Bose–Hubbard model on the rectangular lattice at filling 1

Each site of the infinite rectangular lattice holds any number of bosons, n = b†b. A site has 2 horizontal bonds and 2 vertical bonds.
H = −Σ_horizontal K_ij − ½ Σ_vertical K_ij + Σ u_i, with K_ij = b_i†b_j + h.c. and u = 5n(n − 1).
Bound e, the lowest energy per site at mean density ⟨n⟩ = 1.

Bounds and percentage ranges are rounded outwards (lower ends down, upper ends up). Gaps and other percentages come from the printed numbers.

Anderson's bound writes H as a sum of overlapping cluster Hamiltonians h, each at least its lowest level. A chemical potential handles the density: replacing u by v = u − 0.2n shifts e by −0.2. Each h conserves N = Σ n, so small N can be diagonalized (levels at or near the minimum are rounded down, to certified floors). For the tail of large N, h is bounded by a sum of one-site floors, since ±K_ij ≤ n_i + n_j.
A horizontal bond has h = −K₁₂ + (1/3)(v₁ + v₂). On |1, 1⟩, |2, 0⟩ (symmetrized) it is [−2/15, −2; −2, 3.2]. For N = 0…2 the lowest levels are 0, −1.067, −1.0701. For whole n the floor is (5/3)n² − (41/15)n ≥ 2n − 46/15 on each end, so h ≥ 2N − 92/15, which is at least −0.1334 from N = 3 on.
A vertical bond has 1/2 times the h of a horizontal bond.
So e ≥ 0.2 − 1.0701 − 0.5351 ≥ −1.406.

For the star of bonds around a site, let h be 0.65u − 2.28n at the centre, plus the mean of 0.26u − 0.53n − K over its 2 horizontal neighbours, plus the mean of 0.09u + 0.02n − 0.5K over its 2 vertical neighbours. For N = 0…7 the lowest levels are 0, −2.548, −3.159, −3.508, −3.6352, −3.6347, −3.411, −3.03, and none is below −2.489 from there to N = 10. For whole n the floor is 3.25n² − 7.03n ≥ 0.7n − 4.48 on the centre, 0.65n² − 1.415n ≥ 0.7n − 1.63 on each of 2 tips and 0.225n² − 0.465n ≥ 0.7n − 1.47 on each of 2 tips, so h ≥ 0.7N − 10.68, which is at least −2.98 from N = 11 on. The stars add up to H with u replaced by u − 2.79n, so e ≥ 2.79 − 3.6352 ≥ −0.846.

Trial states bound e from above. The best Gutzwiller product of one-site states that was found has probabilities P(0), P(1), … ≈ 0.125, 0.754, 0.118, 0.003, <0.001, … with |⟨b⟩| = 0.76. From its unrounded amplitudes, on-site energy 1.274 and hopping −1.741 give e ≤ −0.467. Products of clusters of 2 sites, holding 1/2 of the horizontal bonds, give −0.519. Those of 4 sites, holding 3/4 of the horizontal bonds, give −0.549.

In the table, a cluster's bonds first have equal weights within a class, each with its share of its ends. Then each u, n and bond gets its own weight. The chemical potential is optimized for every entry. Sectors up to the listed N are certified one by one, on symmetric states, which hold the lowest level by Perron–Frobenius. A double star is a bond and every bond that touches it. 'With all neighbours' adds every adjacent site, and all bonds among them. Gaps from the reweighted bounds to −0.549 are relative to T = 1.73, the size of the hopping energy in the cluster product.
clusters | sites | N ≤ | states in the largest sector | e ≥ (equal) | e ≥ (reweighted) | gap | seconds
bonds | 2, 2 | 24 | 13 | −1.406 | −1.406 | 50% | 0.2
4-rings | 4 | 8 | 45 | −1.008 | −1.008 | 27% | 0.05
stars | 5 | 9 | 245 | −0.879 | −0.845 | 17% | 0.3
two 4-rings on one bond | 6, 6 | 11 | 1120 | −0.888 | −0.825 | 16% | 0.8
double stars | 8, 8 | 17 | 58773 | −0.820 | −0.759 | 12% | 47
bonds with all neighbours | 8, 8 | 17 | 88605 | −0.819 | −0.756 | 12% | 100

Once averaged over the lattice's symmetries, a state has the same ⟨n⟩, ⟨u⟩ and ⟨K⟩ throughout each class, and reweighting exploits that. The optimum of the equally weighted bonds with all neighbours has these uncertified averages:
part | averages | its best share of the class's u or K
α: 2 sites of degree 4 | ⟨n⟩ = 1.00, ⟨u⟩ = 0.97 | 0.71
β: 2 sites of degree 1 | ⟨n⟩ = 1.00, ⟨u⟩ = 0.71 | 0.11
γ: 4 sites of degree 2 | ⟨n⟩ = 1.00, ⟨u⟩ = 0.89 | 0.15
1 horizontal bond α–α | ⟨K⟩ = 1.10 | 0.47
2 horizontal bonds α–β | ⟨K⟩ = 1.23 | 0.46
4 vertical bonds α–γ | ⟨K⟩ = 0.93 | 0.97
2 horizontal bonds γ–γ | ⟨K⟩ = 1.37 | 0.05
δ: 2 sites of degree 4 | ⟨n⟩ = 1.00, ⟨u⟩ = 1.06 | 0.02
ε: 4 sites of degree 2 | ⟨n⟩ = 1.00, ⟨u⟩ = 0.91 | 0.01
ζ: 2 sites of degree 1 | ⟨n⟩ = 0.99, ⟨u⟩ = 0.53 | <0.01
1 vertical bond δ–δ | ⟨K⟩ = 0.97 | 0.02
4 horizontal bonds δ–ε | ⟨K⟩ = 1.23 | 0.02
2 vertical bonds δ–ζ | ⟨K⟩ = 1.03 | 0.01
2 vertical bonds ε–ε | ⟨K⟩ = 1.11 | <0.01
After reweighting, ⟨u⟩ = 0.83 to 1.02 on sites, ⟨K⟩ = 1.23 on horizontal bonds and ⟨K⟩ = 1.09 on vertical bonds. Leaving the weights of n, of u or of the bonds unoptimized gives −0.789, −0.811 or −0.806. With all weights free, also making equivalent sites agree on every P(n) up to n = 4 adds nothing visible. Thus −0.756 ≤ e ≤ −0.549, and the Gutzwiller bound is too high by 4.7% to 17% of T.

With the hopping scaled by s, using reweighted two 4-rings on one bond:
s | e ≥ | Gutzwiller e ≤ | its largest |⟨b⟩|
1/4 | −0.040 | 0.000 | 0
1/2 | −0.175 | 0.000 | 0
3/4 | −0.432 | −0.106 | 0.59
5/4 | −1.325 | −0.949 | 0.83
3/2 | −1.893 | −1.499 | 0.87
2 | −3.142 | −2.709 | 0.92
As e is concave in s, the true hopping energy at s = 1 is at least (−3.142 + 0.549)/1 = −2.593 and at most (−0.549 + 0.175)/0.5 = −0.748.